Bounds on ground-state correlations in the Hubbard model on the zigzag ladder at n = 5/3

Spin-½ electrons move on an infinite one-dimensional lattice. The bonds are of two types:
  α (first neighbours): j–(j+1), with t = 1
  β (second neighbours): j–(j+2), with t = 0.8
Each site has four bonds.

  H = −Σ_bonds t T_ij + Σ_sites U d_i,

with T_ij = Σ_σ (c†_iσ c_jσ + h.c.), n_i = n_i↑ + n_i↓ and d_i = n_i↑ n_i↓. Here U = 6. There are n = 5/3 electrons per site, and e is the ground-state energy per site. What can be proved about ⟨d_0⟩ and ⟨S_0·S_2⟩, with S_i the spin at i, and about other local means, in any ground state averaged over the translations and point symmetries of H?

Bounds and proved ranges are rounded outwards (lower ends down, upper ends up), and a tiny safety margin can shift even round values. Percentages and ratios come from the printed numbers.

Averaging also over spin rotations changes none of the means bounded here. The state's expectation values (moments) have the given density, and obey four more kinds of constraint. Minimizing and maximizing a mean over all symmetric moments that do so is a semidefinite program, whose dual certifies the range.

Positivity: ⟨O†O⟩ ≥ 0 for every O on one bond, and for all linear combinations of the following. Operators are taken from windows: those of radius 0 to 2, counted in bonds, around the site 0 hold 1, 5 and 9 sites. The largest supplies c_i; b_i. That of radius 1 supplies S_i; {n_i, n_i²}; c_i c_i; c†_i c_j; c_i c_j; ñ_i c_j; S_i c_j; c†_i c_j c_j; S_i S_j; S_i c_l; ñ_i c_l. Here a pair i, j is a bond; l is two bonds from i; ñ_i = n_i − 1; b_iσ = (2n_i,−σ − 1)c_iσ. Adjoints and all spin components are included. Positivity is also imposed for all O on the sites 0 1 2 3. These involve 729 moments and give e ≥ 3.3850.

Energy: a ground state lies below every trial state. Uncorrelated sites, filled at random so as to minimize just the on-site terms, have energy 4. A Hartree–Fock state (local spins up to 0.17, a net spin of 0.17 per site) gives e ≤ 3.4441. Matrix-product states of bond dimension 16, 40 and 100 give e ≤ 3.4455, 3.4375 and 3.4361. So the moments' energy is held below 3.4361.

Stationarity: ⟨[H, O]⟩ = 0 for every number-conserving O. A search among O of low degree gave twelve independent equations with no new moments, raising the bound to 3.3853. Examples follow. We write P_ij = c†_i↑ c†_i↓ c_j↓ c_j↑ + h.c., X_ij = Σ_σ (c†_iσ c_jσ + h.c.) n_i,−σ, Y_ij = Σ_σ (c†_iσ c_jσ + h.c.)(n_i,−σ − n_j,−σ)², S_ij = ½ c†_i σ c_j + h.c. (σ being the Pauli matrices) and R_kij = c†_k↑ c†_k↓ (c_i↓ c_j↑ + c_j↓ c_i↑) + h.c.
O = Σ_σ n_i,−σ c†_iσ c_jσ − h.c., with i = 4, j = 2, gives after merging equivalent terms
  3.2⟨d_2⟩ + ⟨X_23⟩ − 0.8⟨n_2 n_4⟩ + 3.2⟨S_2·S_4⟩ + 1.6⟨P_24⟩ + 3⟨Y_24⟩ + ⟨X_14⟩ + 0.8⟨X_04⟩ − 0.5⟨n_2 T_34⟩ + 2⟨S_2·S_34⟩ + ⟨R_234⟩ − 0.5⟨n_4 T_25⟩ + 2⟨S_4·S_25⟩ + ⟨R_425⟩ − 0.4⟨n_4 T_26⟩ + 1.6⟨S_4·S_26⟩ + 0.8⟨R_426⟩ = 0.
Without stationarity, the moments found at the lowest and highest ⟨d_0⟩ make it −0.03 and 0.24.
O = Σ_σ n_i,−σ c†_iσ c_jσ − h.c., with i = 3, j = 2, gives after merging equivalent terms
  4⟨d_2⟩ − ⟨n_2 n_3⟩ + 4⟨S_2·S_3⟩ + 2⟨P_23⟩ + 0.8⟨X_23⟩ + 3⟨Y_23⟩ + ⟨X_13⟩ + 0.8⟨X_03⟩ − 0.4⟨n_1 T_23⟩ − 0.5⟨n_2 T_13⟩ + 1.6⟨S_1·S_23⟩ + 2⟨S_2·S_13⟩ + 0.8⟨R_123⟩ + ⟨R_213⟩ − 0.4⟨n_3 T_25⟩ + 1.6⟨S_3·S_25⟩ + 0.8⟨R_325⟩ = 0.
Without stationarity, the moments found at the lowest and highest ⟨d_0⟩ make it −0.03 and 0.09.

Stability: the state is a ground state of H − μN for some chemical potential μ, so ⟨O†[H − μN, O]⟩ ≥ 0. This is imposed for linear combinations of one-site operators from the window of radius 1. Since μ is unknown, they have to conserve N. For Hermitian O it is the sum rule ⟨[O, [H, O]]⟩ ≥ 0:
  O = d_0 gives 2⟨X_01⟩ + 1.6⟨X_02⟩ ≥ 0;
  O = n_0 gives 2⟨T_01⟩ + 1.6⟨T_02⟩ ≥ 0.

The table has the proved ranges as constraints are added, and then as some are weakened again.
constraints | ⟨d_0⟩ | ⟨S_0·S_2⟩ | seconds
single bonds and energy | 0.6666 to 0.7680 | −0.251 to 0.084 | 0.1
positivity and energy | 0.6666 to 0.6790 | −0.050 to 0.031 | 8
+ stationarity | 0.6666 to 0.6752 | −0.048 to 0.029 | 8
+ stability | 0.6666 to 0.6752 | −0.048 to 0.029 | 8
all four, with the mean-field ceiling 3.4441 | 0.6666 to 0.6763 | −0.054 to 0.031 | 8
no energy ceiling | 0.6666 to 0.8334 | −0.154 to 0.084 | 6
no energy ceiling and no stability | 0.6666 to 0.8334 | −0.154 to 0.084 | 6
For ⟨d_0⟩, stationarity narrows the range by 31%. With no ceiling it is 19 times as wide. For ⟨S_0·S_2⟩, stationarity narrows the range by 4.9%. With no ceiling it is 3.1 times as wide.

With all constraints, the proved ranges are these, beside uncertified values.
mean | bonds apart | proved range | best trial state | mean field
⟨d_0⟩ | 0 | 0.6666 to 0.6752 | 0.6687 | 0.6667
⟨T_01⟩ | 1 | 0.072 to 0.356 | 0.217 | 0.230
⟨T_02⟩ | 1 | 0.263 to 0.627 | 0.449 | 0.408
⟨T_03⟩ | 2 | −0.647 to −0.178 | −0.431 | −0.380
⟨T_04⟩ | 2 | −0.571 to 0.404 | −0.091 | −0.026
⟨S_0·S_2⟩ | 1 | −0.048 to 0.029 | −0.009 | 0.017
⟨S_0·S_1⟩ | 1 | −0.063 to 0.036 | 0.010 | 0.024
⟨S_0·S_3⟩ | 2 | −0.093 to 0.038 | −0.024 | 0.019
⟨S_0·S_4⟩ | 2 | −0.107 to 0.054 | −0.009 | 0.028
⟨n_0 n_1⟩ | 1 | 2.712 to 2.827 | 2.766 | 2.765
⟨n_0 n_2⟩ | 1 | 2.669 to 2.791 | 2.737 | 2.736
⟨n_0 n_4⟩ | 2 | 2.671 to 2.890 | 2.777 | 2.778
⟨n_0 n_3⟩ | 2 | 2.666 to 2.835 | 2.747 | 2.742
⟨P_01⟩ | 1 | −0.012 to 0.013 | 0.0001 | 0.000
⟨P_02⟩ | 1 | −0.013 to 0.014 | 0.002 | 0.000
⟨P_04⟩ | 2 | −0.017 to 0.017 | −0.00003 | 0.000

The sign of the spin correlation is left open for ⟨S_0·S_2⟩, ⟨S_0·S_1⟩, ⟨S_0·S_3⟩ and ⟨S_0·S_4⟩. The ranges exclude none of the mean-field values. The energy itself is known to 9.0% of the 0.5639 gained over the uncorrelated sites: 3.3853 ≤ e ≤ 3.4361.